Anderson's cluster bound for the three-state quantum Potts model on the infinite square lattice

Each site is bonded to its four nearest neighbours. Each site has one of three colours. A bond with equal colours has energy J, and each change of one site's colour has amplitude −h. Enclose the ground-state energy per site, e₀, for
  (a) J = −3; h = 2
  (b) J = −3; h = 6

Bounds are rounded outwards (lower ones down, upper ones up). Percentages come from the rounded numbers as printed.

(a) The lattice contains a star with four arms, with bonds 1–2, 1–3, 1–4, 1–5. Let K be the same model on this cluster, with J = −6; h = 4 on site 1 and 1 elsewhere. Its couplings total ΣJ = −24, Σh = 8, which is what H has for 4 sites, counting half of each bond at a site. The lattice's symmetries reach every site and every bond, so all copies of K add up to a multiple of H. Hence e₀ is at least K's lowest level divided by that number of sites.

No off-diagonal element is positive, so by Perron–Frobenius some ground state is nonnegative and has every symmetry. Up to the site permutations (2 3 4 5) and (2 3), and renaming the colours, the amplitudes (with their weights) are ψ₁ on AAAAA (3), ψ₂ on AAAAB (24), ψ₃ on AAABB (36), ψ₄ on AAABC (36), ψ₅ on AABBB (24), ψ₆ on AABBC (72), ψ₇ on ABBBB (6), ψ₈ on ABBBC (24), ψ₉ on ABBCC (18). The weight w counts the configurations that share an amplitude. K is symmetric for the squared norm Σ wψ², and ⟨K⟩ = Σ wψ(Kψ)/Σ wψ². On the amplitudes, K acts as
  (Kψ)₁ = −24ψ₁ − 8ψ₂ − 8ψ₇
  (Kψ)₂ = −ψ₁ − 19ψ₂ − 3ψ₃ − 3ψ₄ − 4ψ₅ − 4ψ₈
  (Kψ)₃ = −2ψ₂ − 16ψ₃ − 2ψ₄ − 2ψ₅ − 2ψ₆ − 4ψ₉
  (Kψ)₄ = −2ψ₂ − 2ψ₃ − 12ψ₄ − 12ψ₆
  (Kψ)₅ = −4ψ₂ − 3ψ₃ − 6ψ₅ − 3ψ₆ − ψ₇ − 5ψ₈
  (Kψ)₆ = −ψ₃ − 6ψ₄ − ψ₅ − 12ψ₆ − ψ₈ − ψ₉
  (Kψ)₇ = −4ψ₁ − 4ψ₅ − 4ψ₇ − 4ψ₈
  (Kψ)₈ = −4ψ₂ − 5ψ₅ − 3ψ₆ − ψ₇ − 3ψ₉
  (Kψ)₉ = −8ψ₃ − 4ψ₆ − 4ψ₈
For any positive ψ, the lowest level is a weighted average of the entry-by-entry ratios Kψ/ψ, as the overlap of ψ with that nonnegative ground state shows. So the least ratio is a lower bound (Barta). ψ = (84, 23, 10, 8, 9, 5, 17, 7, 5) gives Kψ = (−2336, −639, −270, −222, −243, −139, −468, −184, −128), so e₀ ≥ (−584/21)/4 = −146/21 ≥ −6.9524.

For an upper bound, give every site the unnormalized amplitudes (9, 2, 2). Two colours agree with probability 6593/7921, and the operator that sums all changes of a site's colour has the mean 80/89. With 2 bonds per site, e₀ ≤ −6·(6593/7921) − 2·(80/89) ≤ −6.7918.

Hence −6.9524 ≤ e₀ ≤ −6.7918, a gap of 3.4% of the trial energy's depth below the spectrum's mean (at −2).

(b) The lattice contains a star with four arms, with bonds 1–2, 1–3, 1–4, 1–5. Let K be the same model on this cluster, with J = −6; h = 12 on site 1 and 3 elsewhere. Its couplings total ΣJ = −24, Σh = 24, which is what H has for 4 sites.

Now
  (Kψ)₁ = −24ψ₁ − 24ψ₂ − 24ψ₇
  (Kψ)₂ = −3ψ₁ − 21ψ₂ − 9ψ₃ − 9ψ₄ − 12ψ₅ − 12ψ₈
  (Kψ)₃ = −6ψ₂ − 24ψ₃ − 6ψ₄ − 6ψ₅ − 6ψ₆ − 12ψ₉
  (Kψ)₄ = −6ψ₂ − 6ψ₃ − 12ψ₄ − 36ψ₆
  (Kψ)₅ = −12ψ₂ − 9ψ₃ − 6ψ₅ − 9ψ₆ − 3ψ₇ − 15ψ₈
  (Kψ)₆ = −3ψ₃ − 18ψ₄ − 3ψ₅ − 24ψ₆ − 3ψ₈ − 3ψ₉
  (Kψ)₇ = −12ψ₁ − 12ψ₅ − 12ψ₇ − 12ψ₈
  (Kψ)₈ = −12ψ₂ − 15ψ₅ − 9ψ₆ − 3ψ₇ − 9ψ₉
  (Kψ)₉ = −24ψ₃ − 12ψ₆ − 12ψ₈
ψ = (72, 57, 48, 47, 43, 41, 41, 38, 37) gives Kψ = (−4080, −3240, −2724, −2670, −2436, −2328, −2328, −2154, −2100), so e₀ ≥ (−1080/19)/4 = −270/19 ≥ −14.2106.

For an upper bound, give every site the unnormalized amplitudes (1, 1, 1). Two colours agree with probability 1/3, and the operator that sums all changes of a site's colour has the mean 2. With 2 bonds per site, e₀ ≤ −6·(1/3) − 6·2 = −14.

Hence −14.2106 ≤ e₀ ≤ −14, a gap of 1.8% of the trial energy's depth below the spectrum's mean (at −2).